A relativistic kinetic energy with a linear-plus-quadratic potential in three dimensions

(a) A particle in three dimensions has H = √(p² + M²) + V with M = 0 and V = 4r² − 9r (ħ = c = 1). Enclose its lowest energy E₀ with angular momentum ℓ = 1.
(b) As in (a), with ℓ = 2.
(c) As in (a), with ℓ = 3.

Bounds are rounded outwards (lower ones down, upper ones up), and Kato's constant is rounded down. Gaps and percentages come from the rounded numbers as printed.

(a) Writing ψ = rYf(r), with Y a spherical harmonic, makes f a radial function in 5 dimensions, on which |p| acts as it does there. As e^(−t|p|) preserves positivity, Barta's |p| ≥ (|p|φ)/φ holds for φ > 0. On the Poisson kernel b(b² + r²)^(−3), and on its integral over b, |p| acts as −∂/∂b.

Kato's inequality has the constant π/2 > 25/16 here, so |p| ≥ (25/16)/r. With U = V + (25/16)/r,
  r(U + 15/4) = 4r³ − 9r² + 15r/4 + 25/16 = (r − 5/4)²(4r + 1) ≥ 0
so E₀ ≥ −15/4 = −3.75.

φ = (1 + r²)^(−2) gives |p| ≥ 4/(1 + r²). With U = V + 4/(1 + r²),
  (r² + 1)(U + 7/2) = 4r⁴ − 9r³ + 15r²/2 − 9r + 15/2 = r(r − 5/4)²(4r + 1) + (15/4)(r − 169/120)² + 239/3840 ≥ 0
so E₀ ≥ −7/2 = −3.5.

φ = (4 + r²)^(−3) gives |p| ≥ (10 − r²/2)/(4 + r²). With U = V + (10 − r²/2)/(4 + r²),
  (r² + 4)(U + 27/8) = 4r⁴ − 9r³ + 151r²/8 − 36r + 47/2 = 4r²(r − 9/8)² + (221/16)(r − 288/221)² + 19/442 ≥ 0
so E₀ ≥ −27/8 > −3.38.

Upper bound. The state f = e^(−a²r²/2) has ⟨H⟩ = 8a/(3√π) + 10/a² − 24/(√π·a). That is least near a = 1.26, and a = 5/4 gives E₀ ≤ 10/(3√π) + 32/5 − 96/(5√π) < −2.55.

So −3.38 ≤ E₀ ≤ −2.55, a gap of 35% of the height above M + min V (2.40). Numerically (uncertified) E₀ ≈ −2.665. On the same scale the lower bounds −3.75, −3.50 and −3.38 miss it by 45%, 35% and 30%, and the upper by 4.8%.

(b) Writing ψ = r²Yf(r), with Y a spherical harmonic, makes f a radial function in 7 dimensions, on which |p| acts as it does there. On the Poisson kernel b(b² + r²)^(−4), and on its integral over b, |p| acts as −∂/∂b.

Kato's inequality has the constant 8/π > 5/2 here, so |p| ≥ (5/2)/r. With U = V + (5/2)/r,
  r(U + 151/50) = 4r³ − 9r² + 151r/50 + 5/2 = (r − 13/10)²(4r + 31/40) + (5/8)(r − 69/50)² ≥ 0
so E₀ ≥ −151/50 = −3.02.

φ = (9/4 + r²)^(−3) gives |p| ≥ 9/(9/4 + r²). With U = V + 9/(9/4 + r²),
  (4r² + 9)(U + 43/16) = 16r⁴ − 36r³ + 187r²/4 − 81r + 963/16 = 16(r² − 9r/8 − 1/4)² + (69/2)(r − 30/23)² + 181/368 ≥ 0
so E₀ ≥ −43/16 > −2.69.

φ = (4 + r²)^(−4) gives |p| ≥ (14 − r²/2)/(4 + r²). With U = V + (14 − r²/2)/(4 + r²),
  (r² + 4)(U + 8/3) = 4r⁴ − 9r³ + 109r²/6 − 36r + 74/3 = (r − 4/3)²(4r² + 5r/3 + 15/2) + 8(r − 32/27)² + 70/729 ≥ 0
so E₀ ≥ −8/3 > −2.67.

Upper bound. The state f = e^(−a²r²/2) has ⟨H⟩ = 16a/(5√π) + 14/a² − 144/(5√π·a). That is least near a = 1.41, and a = 7/5 gives E₀ ≤ 112/(25√π) + 50/7 − 144/(7√π) < −1.93.

So −2.67 ≤ E₀ ≤ −1.93, a gap of 24% of the height above M + min V (3.06). Numerically (uncertified) E₀ ≈ −2.003. On the same scale the lower bounds −3.02, −2.69 and −2.67 miss it by 33%, 22% and 22%, and the upper by 2.4%.

(c) Writing ψ = r³Yf(r), with Y a spherical harmonic, makes f a radial function in 9 dimensions, on which |p| acts as it does there. On the Poisson kernel b(b² + r²)^(−5), and on its integral over b, |p| acts as −∂/∂b.

Kato's inequality has the constant 9π/8 > 7/2 here, so |p| ≥ (7/2)/r. With U = V + (7/2)/r,
  r(U + 7/3) = 4r³ − 9r² + 7r/3 + 7/2 = 4r(r − 4/3)² + (5/3)(r − 43/30)² + 41/540 ≥ 0
so E₀ ≥ −7/3 > −2.34.

φ = (9/4 + r²)^(−4) gives |p| ≥ 12/(9/4 + r²). With U = V + 12/(9/4 + r²),
  (4r² + 9)(U + 31/16) = 16r⁴ − 36r³ + 175r²/4 − 81r + 1047/16 = (r − 11/8)²(16r² + 8r + 67/2) + 2(r − 1)² + 13/128 ≥ 0
so E₀ ≥ −31/16 > −1.94.

φ = (9/4 + r²)^(−5) gives |p| ≥ (27/2 − 2r²/3)/(9/4 + r²). With U = V + (27/2 − 2r²/3)/(9/4 + r²),
  (4r² + 9)(U + 28/15) = 16r⁴ − 36r³ + 204r²/5 − 81r + 354/5 = 16(r² − 9r/8 − 2/5)² + (667/20)(r − 954/667)² + 257/16675 ≥ 0
so E₀ ≥ −28/15 > −1.87.

Upper bound. The state f = e^(−a²r²/2) has ⟨H⟩ = 128a/(35√π) + 18/a² − 1152/(35√π·a). That is least near a = 1.54, and a = 3/2 gives E₀ ≤ 192/(35√π) + 8 − 768/(35√π) = 8 − 576/(35√π) < −1.28.

So −1.87 ≤ E₀ ≤ −1.28, a gap of 16% of the height above M + min V (3.73). Numerically (uncertified) E₀ ≈ −1.334. On the same scale the lower bounds −2.34, −1.94 and −1.87 miss it by 27%, 16% and 14%, and the upper by 1.4%.